Quantum Max Cut on a polyhedron of 4 triangles, 6 quadrilaterals and 1 hexagon

On 12 qubits, hᵢⱼ = (1 − SWAPᵢⱼ)/2 projects on a singlet. Bound the top eigenvalue λ of Σ hᵢⱼ over the 21 edges 1–2, 1–3, 1–12, 2–3, 2–8, 3–4, 4–5, 4–6, 4–8, 4–12, 5–6, 5–11, 6–7, 7–8, 7–9, 8–9, 8–12, 9–10, 10–11, 10–12, 11–12.

Bounds are rounded outwards (lower ones down, upper ones up). Percentages come from the printed bounds, and the share of λ that the matching achieves is rounded down.

Any state's score bounds λ from below. A maximum cut, {1,4,7,8,10,11} | {2,3,5,6,9,12}, misses 2–3, 4–8, 5–6, 7–8, 10–11, and scores 16/2 as a product state. Singlets on the matching 1–12, 2–8, 3–4, 5–11, 6–7, 9–10 leave 1/4 on the other edges, and score 6 + 15/4 = 9.75.

From above, a star of d edges has Σh ≤ (d+1)/2, so the positive parts of 2⟨h⟩ − 1 form a fractional matching. Its dual, yᵢ + yⱼ ≥ 1 with y = 1/2 on every vertex, gives λ ≤ (21 + 6)/2 = 13.5.

Squares of Hermitian operators are nonnegative, and expand by h² = h and {hᵢⱼ, hᵢₖ} = (hᵢⱼ + hᵢₖ − hⱼₖ)/2. Images are under the 6 symmetries generated by (2 3)(4 8)(5 9)(6 7)(10 11) and (1 2)(5 6)(7 11)(8 12)(9 10).
  (10 − 4h₄,₅ − 5h₅,₆ − 6h₅,₁₁)² = 100 − 42h₄,₅ − 50h₅,₆ − 57h₅,₁₁ − 10h₄,₆ − 12h₄,₁₁ − 15h₆,₁₁, weight 6, 6 images
  (8 − 5h₁,₁₂ − 2(h₄,₁₂ + h₈,₁₂ + h₁₀,₁₂ + h₁₁,₁₂))² = 64 − 35h₁,₁₂ − 17(h₄,₁₂ + h₈,₁₂ + h₁₀,₁₂ + h₁₁,₁₂) − 5(h₁,₄ + h₁,₈ + h₁,₁₀ + h₁,₁₁) − 2(h₄,₈ + h₄,₁₀ + h₄,₁₁ + h₈,₁₀ + h₈,₁₁ + h₁₀,₁₁), weight 19, 3 images
  (3 − 2(h₁,₂ + h₁,₃ + h₂,₃))² = 9 − 6(h₁,₂ + h₁,₃ + h₂,₃), weight 114
  (3 − 2(h₄,₅ + h₄,₆ + h₅,₆))² = 9 − 6(h₄,₅ + h₄,₆ + h₅,₆), weight 8, 3 images
The weighted sum is ≥ 0, with constant 6×6×100 + 3×19×64 + 114×9 + 3×8×9 = 8490. Dropping non-edges, each coefficient of −h should reach 684:
  1–2, 1–3, 2–3: 114×6 = 684
  1–12, 2–8, 3–4: 19×35 = 665, short by 19 each
  4–5, 4–6, 7–8, 8–9, 10–12, 11–12: 6×42 + 6×10 + 19×17 + 8×6 = 683, short by 1 each
  4–8, 4–12, 8–12: 19×2 + 2×19×17 = 684
  5–6, 7–9, 10–11: 2×6×50 + 19×2 + 8×6 = 686
  5–11, 6–7, 9–10: 2×6×57 = 684
Since h ≤ 1, λ ≤ (8490 + 63)/684 < 12.5044.

Diagonalization certifies 11.42735 ≤ λ ≤ 11.42736. Measured from the lower end, the stars are 18% off and these squares 9.4%. At level k of a hierarchy, a semidefinite program finds the best sum of squares of degree-k polynomials in Paulis or swaps:
  Pauli level 1 (14 moments): λ ≤ 15.3751, 35% off
  swap level 1 (279 moments): λ ≤ 11.6884, 2.3% off
  Pauli level 2 (279 moments, 0.2 s): λ ≤ 11.4953, 0.59% off
  swap level 1 plus products of two edges (1383 moments, 5 s): λ ≤ 11.42737, <0.001% off

Uncertified ⟨h⟩ at swap level 1 (in brackets, the top eigenstate), for one edge of each symmetry class: 0.48 (0.46) on 1–2, 0.79 (0.80) on 1–12, 0.44 (0.40) on 4–5, 0.42 (0.44) on 4–8, 0.54 (0.48) on 5–6, 0.79 (0.84) on 5–11.

Total spin 6 scores 0. For each lower total spin S, the top eigenvalue, and its bound from swap level 1 with ⟨hS²⟩ = S(S+1)⟨h⟩ imposed:
  S = 5, irrep [11,1], dimension 12 − 1 = 11: x/2 ≈ 3.419, where x³ − 12x² + 41x − 39 = 0; bound 3.484
  S = 4, irrep [10,2], dimension 66 − 12 = 54: 5.950; bound 6.385
  S = 3, irrep [9,3], dimension 220 − 66 = 154: 8.019; bound 8.636
  S = 2, irrep [8,4], dimension 495 − 220 = 275: 9.610; bound 10.226
  S = 1, irrep [7,5], dimension 792 − 495 = 297: 10.749; bound 11.264
  S = 0, irrep [6,6], dimension 924 − 792 = 132: 11.427; bound 11.686
Only S = 0 has a bound reaching λ.

By the printed squares alone, the matching achieves 9.75/12.5044 ≥ 77.9% of λ.